Boundary terms in a cluster bound for the two-orbital Kanamori model on the simple cubic lattice at n = 9/5

Spin-½ electrons move on an infinite three-dimensional lattice. Each site i also has a second orbital, labelled i′. The bond vectors, in the lattice basis, are (1,0,0), (0,1,0), (0,0,1). Each site has six bonds.

  H = Σ_bonds [−t T_ij − t′ T_i′j′] + Σ_sites [U d_i + U₂ d_i′ + U′ n_i n_i′ − J_H(2 S_i·S_i′ + (1/2) n_i n_i′ − P_ii′)],

with T_ij = Σ_σ (c†_iσ c_jσ + h.c.), n_i = n_i↑ + n_i↓, d_i = n_i↑ n_i↓, S_i the spin at i and P_ij = c†_i↑ c†_i↓ c_j↓ c_j↑ + h.c. Here t = 1, t′ = 0.5, U = 8, U₂ = 8, U′ = 4 and J_H = 2. There are n = 9/5 electrons per site, and e is the ground-state energy per site.

Take the cluster 000 001 010, with sites numbered 1 to 3 in that order. Sites are named by position, so 100 is the site at (1,0,0). Which equalities between the means of equivalent operators raise its lower bound on e most, starting from equal weights?

Bounds are rounded outwards (lower ones down, upper ones up). Gaps and percentages come from the printed numbers.

Averaging a ground state over the lattice's symmetries keeps its energy and gives equivalent terms equal means. So if a cluster operator h has the same total coefficient, for each type of term, as one cell of H − μ Σ (n_i + n_i′), then e − 1.8μ = ⟨h⟩, which is at least the lowest level λ of h over all sectors of particle number and Sᶻ. Each bound has its own best μ, and a cluster's means refer to a mixture of the lowest states of h with the right density. The cluster has the bonds 12 13. Equal weights give
  h = −1.5(T_12 + T_13) − 0.75(T_1′2′ + T_1′3′) + (8/3)(d_1 + d_1′ + d_2 + d_2′ + d_3 + d_3′) + (n_1 n_1′ + n_2 n_2′ + n_3 n_3′) − (4/3)(S_1·S_1′ + S_2·S_2′ + S_3·S_3′) + (2/3)(P_11′ + P_22′ + P_33′) − μ[(1/3)(n_1 + n_1′ + n_2 + n_2′ + n_3 + n_3′)],
and e ≥ −2.1414 at μ ≈ 4.07. The largest sector has 400 states. Some of the means that should agree are (uncertified)
  d_1 0.149, d_2 0.063;
  d_1′ 0.101, d_2′ 0.072;
  n_1 n_1′ 0.858, n_2 n_2′ 0.731;
  S_1·S_1′ 0.067, S_2·S_2′ 0.099;
  n_1 0.912, n_2 0.746;
  n_1′ 0.975, n_2′ 1.011.

Upper bounds come from trial states. Uncorrelated sites, filled at random so as to minimize just the on-site terms, have energy 1.6. A Hartree–Fock state in a tripled cell (local spins up to 0.48 per orbital, hardly any net spin) gives e ≤ 0.7153. Separate rods holding 1/2 of the bonds, in matrix-product states of bond dimension 50, give e ≤ 0.9572. A gap is the distance from a lower bound to 0.7153, relative to the energy 1.6 − 0.7153 = 0.8847 gained over the uncorrelated sites.

If operators F and G are equivalent in the lattice, a multiple of F − G may be added to h, and the best one forces ⟨F⟩ = ⟨G⟩. Below, operators are averaged over the permutations generated by (2 3). We write X_ij = Σ_σ (c†_iσ c_jσ + h.c.) n_i,−σ and S_ij = ½ c†_i σ c_j + h.c. (σ being the Pauli matrices). For the five types of operator whose means disagree most, among simple ones on up to three orbitals, imposing just the most violated relation gives
  n_1 n_2′ − n_1′ n_2, with mean 0.191: e ≥ −2.1232;
  n_1 T_1′2′ − n_2 T_1′2′, with mean 0.190: e ≥ −2.1177;
  n_1 − n_2, with mean 0.166: e ≥ −2.1154;
  X_12 − X_21, with mean 0.165: e ≥ −2.1153;
  n_1 n_1′ n_2′ − n_1′ n_2 n_2′, with mean 0.128: e ≥ −2.1149.
Each step below makes such trials and keeps the best, reoptimizing all coefficients. An arrow is a translation, and ~ another symmetry.
step | F | G | their sites | ⟨F⟩, ⟨G⟩ before | both after | lower bound | its rise as a share of the starting gap
1 | n_1 n_1′ n_2′ | n_1′ n_2 n_2′ | 000 001 ~ 000 001 | 0.780, 0.652 | 0.626 | −2.1149 | 0.9%
2 | d_1 | d_2 | 000 → 001 | 0.139, 0.093 | 0.114 | −2.0820 | 1.2%
3 | X_21 | X_12 | 001 000 ~ 000 001 | 0.583, 0.518 | 0.473 | −2.0563 | 0.9%
4 | n_2′ d_1′ | n_1′ d_2′ | 001 000 ~ 000 001 | 0.055, 0.010 | 0.027 | −1.9885 | 2.4%
5 | X_2′1′ | X_1′2′ | 001 000 ~ 000 001 | 0.527, 0.422 | 0.464 | −1.9801 | 0.3%
6 | n_1′ S_2·S_2′ | n_2′ S_1·S_1′ | 000 001 ~ 001 000 | 0.088, 0.058 | 0.075 | −1.9542 | 0.9%
7 | S_1′·S_12 | S_2′·S_12 | 000 001 ~ 001 000 | 0.020, −0.006 | 0.014 | −1.9348 | 0.7%
8 | P_11′ | P_22′ | 000 → 001 | −0.012, −0.041 | −0.020 | −1.9215 | 0.5%
9 | n_2 | n_1 | 001 → 000 | 0.891, 0.866 | 0.876 | −1.9129 | 0.3%
10 | n_1 d_1′ | n_2 d_2′ | 000 → 001 | 0.058, 0.049 | 0.054 | −1.9084 | 0.2%
11 | n_2 d_1′ | n_1 d_2′ | 001 000 ~ 000 001 | 0.080, 0.072 | 0.076 | −1.9047 | 0.1%
12 | S_1·S_1′2′ | S_2·S_1′2′ | 000 001 ~ 001 000 | 0.009, 0.003 | 0.008 | −1.9038 | 0.03%
13 | n_1′ S_1·S_2′ | n_2′ S_1′·S_2 | 000 001 ~ 001 000 | −0.064, −0.073 | −0.067 | −1.9029 | 0.03%

At step 4 the largest mismatch, 0.057 between d_1′ T_12 and d_2′ T_12, would have gained 0.0137, against 0.0678 for the one kept. Steps 1, 3, 4, 5, 6, 7, 10, 11, 12 and 13 bring in operators that h did not contain. Rounded to three decimals, the final certificate, at μ = 4.594, adds to h
  0.819(n_1 n_1′ n_2′ − n_1′ n_2 n_2′) + 3.563(d_1 − d_2) + 0.891(X_21 − X_12) + 2.01(n_2′ d_1′ − n_1′ d_2′) + 0.634(X_2′1′ − X_1′2′) + 2.339(n_1′ S_2·S_2′ − n_2′ S_1·S_1′) + 1.383(S_1′·S_12 − S_2′·S_12) + 0.682(P_11′ − P_22′) + 0.562(n_2 − n_1) + 1.183(n_1 d_1′ − n_2 d_2′) + 0.947(n_2 d_1′ − n_1 d_2′) + 0.358(S_1·S_1′2′ − S_2·S_1′2′) + 0.183(n_1′ S_1·S_2′ − n_2′ S_1′·S_2).
With 0, 1, 2, … electrons the lowest levels are about 0.00, −3.83, −6.68, −8.66, −10.137, −10.172, −10.172, −10.09, −9.75, −9.37, −7.99, −0.47, 9.62. The proved minimum gives e ≥ −10.1724 + 4.594 × 1.8 = −1.9032. A separate certificate, not shown, has less rounded coefficients, and its own minimum over all particle numbers gives −1.9029.

Optimizing the weights of H's terms imposes 7 relations and gives −1.9965. Whole families (on any orbitals, primed or not), with Y_ij = Σ_σ (c†_iσ c_jσ + h.c.)(n_i,−σ − n_j,−σ)² and R_kij = c†_k↑ c†_k↓ (c_i↓ c_j↑ + c_j↓ c_i↑) + h.c., add to that:
family | more relations | lower bound | share of that gap closed
+ X_ij | 6 | −1.9234 | 2.7%
+ n_i d_j | 6 | −1.9416 | 2.0%
+ S_k·S_ij | 6 | −1.9491 | 1.7%
+ n_k S_i·S_j | 6 | −1.9663 | 1.1%
+ d_k S_i·S_j | 6 | −1.9726 | 0.9%
+ S_i·S_j | 1 | −1.9928 | 0.1%
+ the families on up to two orbitals together | 21 | −1.9203 | 2.8%
+ the families on up to three orbitals together | 59 | −1.8912 | 3.9%
The single families' largest mismatches at the optimized weights are X_2′1′ 0.501 against X_1′2′ 0.428; n_2′ d_1′ 0.028 against n_1′ d_2′ 0.014; S_1′·S_12 0.022 against S_2′·S_12 −0.009; n_2 S_1·S_2′ −0.075 against n_1 S_1′·S_2 −0.103; d_2 S_1·S_2′ 0.001 against d_1 S_1′·S_2 −0.005; S_1·S_2′ −0.088 against S_1′·S_2 −0.108.
The families n_k T_ij, d_i d_j, d_k T_ij, n_k n_i n_j, R_kij, P_ij, T_ij, n_i n_j and Y_ij, with 28 relations in all, gain next to nothing alone and have no row. The last row took 2 s from a warm start, and the 13 chosen relations reach 95% of its gain over their starting point.

The gap 2.6065 of the best bound splits among the terms of H by the difference of their uncertified means:
term | coefficient per site | mean in the bound | in the best trial state | part of the gap
d_i | 8 | 0.1091 | 0.0358 | −0.586
d_i′ | 8 | 0.0796 | 0.0120 | −0.541
n_i n_i′ | 3 | 0.7691 | 0.8015 | 0.097
S_i·S_i′ | −4 | 0.0789 | 0.1727 | −0.375
P_ii′ | 2 | −0.0175 | 0.0000 | 0.035
T_ij | −3 | 1.2588 | 0.3799 | 2.637
T_i′j′ | −1.5 | 1.0543 | 0.1608 | 1.340

Result: −1.8912 ≤ e ≤ 0.7153, a gap of 295%. The lower bound comes from adding the families on up to three orbitals together, by a separate certificate that is not shown.